One biased qubit and one mode with longitudinal coupling

With Pauli matrices X, Y, Z and an untruncated oscillator a, in units of a's quantum,
H = 0.5X + Z + a†a + 0.8Z(a + a†).
Bound the ground energy E from below, by sums of squares and by constraints on the ground state's moments.

Bounds are rounded outwards (lower ones down, upper ones up). Gaps and percentages come from the printed numbers, unless stated otherwise.

H is real. A Ritz state with up to 10 quanta gives E ≤ −1.70186409, which is S ≈ 0.584 below the uncoupled level at −1.118. Dropping the square A†A with A = 0.8Z + a leaves −0.64 + 0.5X + Z, so E ≥ −1.7581, a gap of 0.096 S.

Any other squares A†A may be dropped too, if what remains acts on the qubit alone. Letting A combine a, a† and qubit operators of the same symmetry gives −1.7062, closing 92% of that gap. Further terms in A, the best pair first, with the runners-up in brackets:
Za and Za†: −1.70207, 99.6% closed (in their place, the pair with Xa would reach about −1.70482 and that with iYa −1.70612).
Xa and Xa†: −1.701891, 99.95% closed (in their place, the pair with iYa would reach about −1.701891).

Pruned and rounded, such a certificate is H = R + Σ Qᵢⱼvᵢ†vⱼ, with Q positive semidefinite and given by its lower triangle:
v = (X, iY, Z, a, a†),
Q = [0.479; −0.5, 0.544; −0.13, 0.25, 0.676; 0.067, 0.071, 0.774, 0.99; −0.067, 0.071, 0.026, 0, 0.01].
Expanding reproduces H's terms with oscillators, here up to adjoints:
Za: 0.774 + 0.026 = 0.8
a†a: 0.99 + 0.01 = 1
Xa: 0.067 − 0.067 = 0
iYa: −0.071 + 0.071 = 0
What remains is R = −1.709, so E ≥ −1.709. This short version closes 87% of the first gap.

Allowing every A that is linear in the oscillator is the same as minimizing ⟨H⟩ over moments of degree 2 with all ⟨A†A⟩ ≥ 0, and gives −1.701891. An eigenstate also has ⟨[H, O]⟩ = 0, which that optimum violates. For example, with shares from unrounded bounds:
[H, Xa] = 0.8iY − Xa + 2iYa + 1.6i(Ya² + Ya†a) has the mean 0.0034. Imposed alone, it closes 7.4% of what is left.
[H, Za²] = −1.6a − iYa² − 2Za² has the mean −0.0023. Imposed alone, it closes 2.8% of what is left.
[H, iYa] = 0.8X + 2Xa − iYa − Za + 1.6(Xa² + Xa†a) has the mean −0.0034. Imposed alone, it closes 2.0% of what is left.
A ground state has ⟨O†[H, O]⟩ ≥ 0 as well, since O cannot lower its energy. One case limits the fourth moment:
O = a²: ⟨1.6Za†²a + 2a†²a²⟩ ≤ 0.

In the table O runs over the products whose commutator fits the degree, and ⟨Oᵢ†[H, Oⱼ]⟩ is a positive matrix.
constraints | moments | lower bound | gap/S | time
degree 2: squares | 13 | −1.701891 | 4.6e-5 | 9 ms
and [H, O] | 13 | −1.701876 | 2.0e-5 | 9 ms
and O†[H, O] | 13 | −1.701876 | 2.0e-5 | 20 ms
degree 4: squares alone | 32 | −1.701891 | 4.6e-5 | 30 ms
and O†[H, O] for O = a² | 32 | −1.7018676 | 6.0e-6 | 20 ms
and [H, O] | 32 | −1.7018659 | 3.1e-6 | 20 ms
and O†[H, O] | 32 | −1.70186410* | 1.7e-8 | 30 ms
*Proved, but the solver was too inaccurate to tell whether these constraints give more.
Squares of degree 4 alone gain nothing, as their quartic terms cannot cancel. The solver's residuals are bounded with the ground state's ‖aᵏψ‖ ≤ 0.8ᵏ, which follows from taking those powers for O. Maximizing ⟨H⟩ under the last row's constraints gives E ≤ −1.7018640 with no trial state.

With ⟨H⟩ held below the Ritz bound, the sixth row encloses these moments of the equal mixture of ground states:
moment | first row's optimum (uncertified) | proved
⟨X⟩ | −0.245 | [−0.2451, −0.2450]
⟨Z⟩ | −0.965 | [−0.9651, −0.9650]
⟨Za⟩ | −0.758 | [−0.7582, −0.7581]
⟨a²⟩ | 0.607 | [0.6065, 0.6066]
⟨a†a⟩ | 0.599 | [0.5987, 0.5988]